Error bounds on the dipole moment μ_z of GaH₂

GaH₂ lies in the yz plane, with z pointing from Ga along the bisector of its two equal bonds. It has Ga–H = 1.60 Å and ∠HGaH = 120°. Ĥ is the Coulomb Hamiltonian of 5 electrons (28 more are frozen) in 6 orbitals: 8a₁² 4b₂² 9a₁¹ of Hartree–Fock (ROHF) in cc-pVDZ, and the 3 virtual combinations closest to the STO-3G space. Its rounded integrals define a finite-basis problem, not the continuum one. Energies are in mEh, with totals counted from E(ROHF) = −1924.325 Eh. The spin-averaged Fock levels are 8a₁ −563 (57% on Ga), 4b₂ −424 (60% on H), 9a₁ −122 (90% on Ga), 4b₁ 130 (100% on Ga), 10a₁ 396 (54% on Ga) and 5b₂ 489 (61% on Ga). Percentages are uncertified weights of orbitals on sets of like atoms and, below, of vectors in excitations i → a of the ROHF determinant (only the largest are listed).

ψ is the lowest of 59 ²A₁ states (in C₂v), and A is the dipole moment μ_z, Σqz over all charges q, about the centre of nuclear charge (in D). Operators are projected on these states. Atomic orbitals are the valence STO-3G functions, projected on the active orbitals and Löwdin-orthogonalized. Enclose ⟨A⟩ in ψ from the means E, a and standard deviations σ, Δ of Ĥ, A in trial states φ: configuration interaction truncated by excitation rank. A sharp floor under the second level may be used. Bounds are rounded outwards. Widths are taken from the printed bounds; other table entries, intermediate steps and diagnostics use unrounded values.

As an exception, ratios quoted in the text come from the printed numbers. Bounds on sin θ are rounded up, and the worst-case cos θ down.

The one-electron matrix of A has the rounded eigenvalues −3.85, −3.58, −3.26, 0.23, 1.01, 4.34, and the frozen electrons add 6.44. Filling the unrounded ones from either end with 3 up spins and 2 down spins gives A₋ = −11.7 ≤ A ≤ A₊ = 17.4. Shell by shell, ROHF gives 6.442 (frozen electrons) − 2×2.449 (8a₁) − 2×2.583 (4b₂) + 3.197 (9a₁) ≈ −0.43. The determinant's Δ² = 2×2.13² (4b₂ → 5b₂) + 2.61² (8a₁ → 9a₁) + 0.929² (9a₁ → 10a₁) + … ≈ 4.11², and its σ² = 175² is 20% 8a₁ 4b₂ → 10a₁ 5b₂, 17% 4b₂² → 10a₁² and 14% 8a₁² → 10a₁². The second ²A₁ level (63% 8a₁ → 9a₁), rounded down, is β = 263. A verified Cholesky factorization of Ĥ − β plus a rank-one term proves that only ψ lies below it (this step needs the whole matrix, and is not timed below).

Write ψ = φ cos θ + χ sin θ, with χ ⊥ φ. Any admixture of levels above β adds to the spread of φ's energy, so (Temple, Eckart) tan θ ≤ σ/(β − E), which for CIS is 173.8/(263 + 0.8): at worst, sin θ = 0.551 and cos θ = 0.8345. If B ⪰ 0 has mean b in φ, Cauchy–Schwarz gives ⟨B⟩ ≥ ⟨ψ|B|φ⟩²/b ≥ (b cos θ − Δ sin θ)²/b for a positive bracket (Weinhold). Here a = −0.40 and Δ = 4.102. For B = A + 11.7 the bracket is 11.30×0.8345 − 4.102×0.551 = 7.17, so ⟨A⟩ ≥ −11.7 + 7.17²/11.30 ≈ −7.2. For B = 17.4 − A the bracket is 17.80×0.8345 − 4.102×0.551 = 12.59, so ⟨A⟩ ≤ 17.4 − 12.59²/17.80 ≈ 8.5.

The same steps for each trial state, with the milliseconds taken to find it, give:
φ | dimension | ms | E | σ | a | Δ | sin θ ≤ | lower | upper
ROHF | 1 | <0.1 | 0.0 | 175 | −0.43 | 4.11 | 0.555 | −7.3 | 8.6
CIS | 7 | 0.2 | −0.8 | 174 | −0.40 | 4.10 | 0.551 | −7.2 | 8.5
CISD | 27 | 0.2 | −29.2 | 35.7 | −0.30 | 3.93 | 0.122 | −1.4 | 0.9
CISDT | 48 | 0.3 | −29.7 | 25.6 | −0.30 | 3.93 | 0.0870 | −1.1 | 0.6
CISDTQ | 58 | 0.4 | −30.0 | 3.10 | −0.29 | 3.92 | 0.0106 | −0.38 | −0.20

The ROHF value, −0.425, is first excluded by CISDTQ, and that proves that correlation in this space raises ⟨A⟩ by 0.04 to 0.23 D. ⟨A⟩ is negative, as CISDTQ is the first to prove. The width at CISDTQ is 136% of 0.132, the distance from ROHF's −0.425 to the uncertified true −0.293.

Diagonalization (uncertified) gives E₀ = −30.01 and ⟨A⟩ = −0.293, and locates the slack. For some of the trial states, the table compares the bound on sin θ that an exact E₀ would allow with the true value, and then shows what the error χ is made of and how much it changes ⟨A⟩:
φ | E − E₀ | Eckart's √((E − E₀)/(β − E₀)) | true sin θ | χ | unsigned cosine of χ and (A − a)φ | linear term, sin 2θ ⟨χ, Aφ⟩ | ⟨A⟩ − a
CIS | 29 | 0.32 | 0.17 | 97% doubles | 0.054 | 0.075 | 0.11
CISD | 0.78 | 0.052 | 0.024 | 64% triples | 0.012 | 0.0022 | 0.0029
CISDT | 0.32 | 0.034 | 0.013 | 96% quadruples | 0.021 | 0.0022 | 0.0026
CISDTQ | 0.0041 | 0.0038 | 0.0013 | 98% 5-fold excitations | 0.0024 | −2.5×10⁻⁵ | −2.0×10⁻⁵

At CISD, the bound on sin θ is 5.1 times the truth: it allows for an error only 293 above E₀, while the root-mean-square excitation is 1520. For CISD, (A − a)φ is 96% singles and χ mainly triples, and taking the two as parallel overstates the linear term 83-fold.

With CISDTQ's sin θ ≤ 0.0106, other observables are bounded too:
observable | range | ROHF | a | Δ | lower | upper
number of promoted electrons, the total occupation of the orbitals that ROHF leaves empty | [0, 5] | 0 | 0.057 | 0.324 | 0.049 | 0.064
local spin of Ga, S² of the electrons in its valence atomic orbitals | [0, 3.75] | 1.329 | 1.393 | 1.16 | 1.368 | 1.418

Varying Ga–H, with new orbitals, CISDTQ gives:
Ga–H | β − E | σ | sin θ ≤ | range | a | Δ | lower | upper
1.40 Å | 353 | 2.10 | 0.00593 | [−10.9, 17.3] | 0.112 | 3.71 | 0.067 | 0.157
1.60 Å | 293 | 3.10 | 0.0106 | [−11.7, 17.4] | −0.29 | 3.92 | −0.38 | −0.20
1.90 Å | 207 | 5.44 | 0.0264 | [−13.1, 17.7] | −0.92 | 4.37 | −1.16 | −0.67
2.20 Å | 152 | 8.21 | 0.0538 | [−14.4, 18.2] | −1.4 | 4.83 | −2.0 | −0.8
2.60 Å | 121 | 7.56 | 0.0624 | [−15.9, 19.6] | −2.0 | 5.18 | −2.7 | −1.2

So ⟨A⟩ falls at each step up to 1.90 Å, and it has opposite signs at 1.40 Å and 1.60 Å.